⁵³Fe in the f7/2–p3/2 shell model with a surface delta force

⁵³Fe is modelled as six protons and seven neutrons outside an inert ⁴⁰Ca core, in the finite basis of the orbits 0f7/2 and 1p3/2 at ε = 0 and 2.1 MeV. They interact only through the surface delta force −4πA δ(Ω₁₂), with all radial integrals set to 1 and A = 0.6 MeV for pairs of isospin 0 and 0.4 MeV for isospin 1. Bound the ground-state energy E, the lowest of 56,365 levels.

Bounds are rounded outwards (lower ones down, upper ones up). Gaps come from the printed numbers, and each set of other percentages is rounded to sum to 100%, counting any unlisted rest.

Diagonal elements of the interaction V, in MeV:
f7/2–f7/2, J = 0…7: −1.60, −1.26, −0.38, −0.59, −0.19, −0.56, −0.09, −0.98
f7/2–p3/2, J = 2…5: −0.82, −0.91, −0.08, −1.60 (T = 0) and −0.82, 0, −0.25, 0 (T = 1)
p3/2–p3/2, J = 0…3: −0.80, −0.72, −0.16, −0.72
Between J = 0 pairs in f7/2, p3/2, V ≈ [−1.60, −1.13; −1.13, −0.80].

Average over all determinants of protons (f7/2)⁶, neutrons (f7/2)⁷. Pair counts times means of the unrounded V, isospin 0 then 1, are 23.625·(−0.80000) + 54.375·(−0.22857) for f7/2–f7/2. With Σε = 0, this centroid gives E ≤ −31.32.

H is the sum over 78 pairs of V + (ε₁ + ε₂)/12, whose lowest eigenvalues, with their (J, T), are at least −2.295 (0, 1), −2.029 (5, 0), −2.019 (3, 0) and −1.852 (1, 0). So E ≥ 78·(−2.295) ≥ −179.01. By Sasaki's bound one pair state holds at most (13 − 1)/2 = 6 pairs, so filling the multiplets gives E ≥ 18·(−2.295) + 60·(−2.029) ≥ −163.05.

Minimizing ⟨H⟩ over two-body density matrices that obey necessary conditions gives a lower bound. Coupled to good angular momentum, the matrix has 30 entries, with ⟨T²⟩ ≥ 3/4. D, Q and G require ⟨O†O⟩ ≥ 0 for O = aa, a†a† and a†a, and T1 and T2 require ⟨O†O + OO†⟩ ≥ 0 for a†a†a† and a†a†a, in blocks labelled by the rank and isospin of O. Where a row's optimum clearly violates a block not yet imposed, one is named.
conditions | blocks, largest size | E ≥ | gap | violated eigenvalue | time
D | 12, 3 | −178.95 | 2107% | G(1, 0): −6.5 | 10 ms
DQ | 24, 3 | −132.47 | 1412% | G(1, 0): −4.5 | 20 ms
DG | 28, 4 | −46.90 | 133% | Q(4, 1): −0.11 | 30 ms
DQG | 40, 4 | −46.53 | 127% | T2(5/2, 1/2): −0.26 | 30 ms
+T1 | 58, 12 | −44.45 | 96% | T2(1/2, 1/2): −0.16 | 60 ms
+T2 | 79, 34 | −41.63 | 54% | – | 0.2 s
From above, Hartree–Fock (0.1 s) gives −35.73 and diagonalization (56,365 states, 4 s) gives −38.01. So −41.63 ≤ E ≤ −38.01 MeV, with the lower bound from the +T2 row, whose own certificate isn't printed. Gaps to that upper bound are shares of 6.69 MeV, the trial state's gain below the centroid.

In the trial state, the DQG certificate's squares make up its gap of 8.52 MeV (G 94%, Q 6%). Of its 16 G blocks, these matter most. Listed, from unrounded values, are the lowest eigenvalue at the DQ optimum, the MeV lost if the block is dropped, its squares' value in the trial state, and the main transitions in its leading square.
block | eigenvalue | loss | value | transitions
(2, 1) | −1.09 | 2.8 | 1.26 | 47% p3/2→f7/2, 34% f7/2→f7/2, 13% p3/2→p3/2
(1, 0) | −4.50 | 2.5 | 0.46 | 99% f7/2→f7/2
(3, 1) | −1.17 | 1.9 | 1.43 | 33% p3/2→p3/2, 30% f7/2→f7/2, 27% p3/2→f7/2
(3, 0) | −4.50 | 1.6 | 0.74 | 42% f7/2→f7/2, 27% p3/2→f7/2, 23% p3/2→p3/2
(5, 0) | −4.21 | 1.2 | 0.75 | 54% p3/2→f7/2, 27% f7/2→p3/2, 19% f7/2→f7/2
(5, 1) | −1.09 | 1.2 | 1.88 | 52% p3/2→f7/2, 25% f7/2→f7/2, 23% f7/2→p3/2
(1, 1) | −1.17 | 1.0 | 0.64 | 72% f7/2→f7/2, 28% p3/2→p3/2
(4, 1) | −1.09 | 0.25 | 0.58 | 56% p3/2→f7/2, 32% f7/2→f7/2, 12% f7/2→p3/2

The orbits' occupations (uncertified), and the number of pairs in the fullest J = 0 isotriplet, with I the total spin:
optimum | f7/2 | p3/2 | pairs | ⟨I²⟩
DQ | 9.00 | 4.00 | 55.24 | −1127.3
DQG | 9.68 | 3.32 | 4.15 | 0.0
+T1 | 10.16 | 2.84 | 4.18 | 0.1
+T2 | 11.08 | 1.92 | 2.88 | 3.6
Hartree–Fock | 11.18 | 1.82 | 1.78 | 30.7
diagonalization | 11.18 | 1.82 | 2.43 | 15.8

With ⟨H⟩ ≤ −38.01 added, the last rung proves that the lowest state has, on average, 8.53 to 12.73 nucleons in f7/2 and 0.27 to 4.47 in p3/2. So f7/2 holds at least 0.27 fewer than the 13 of simple filling.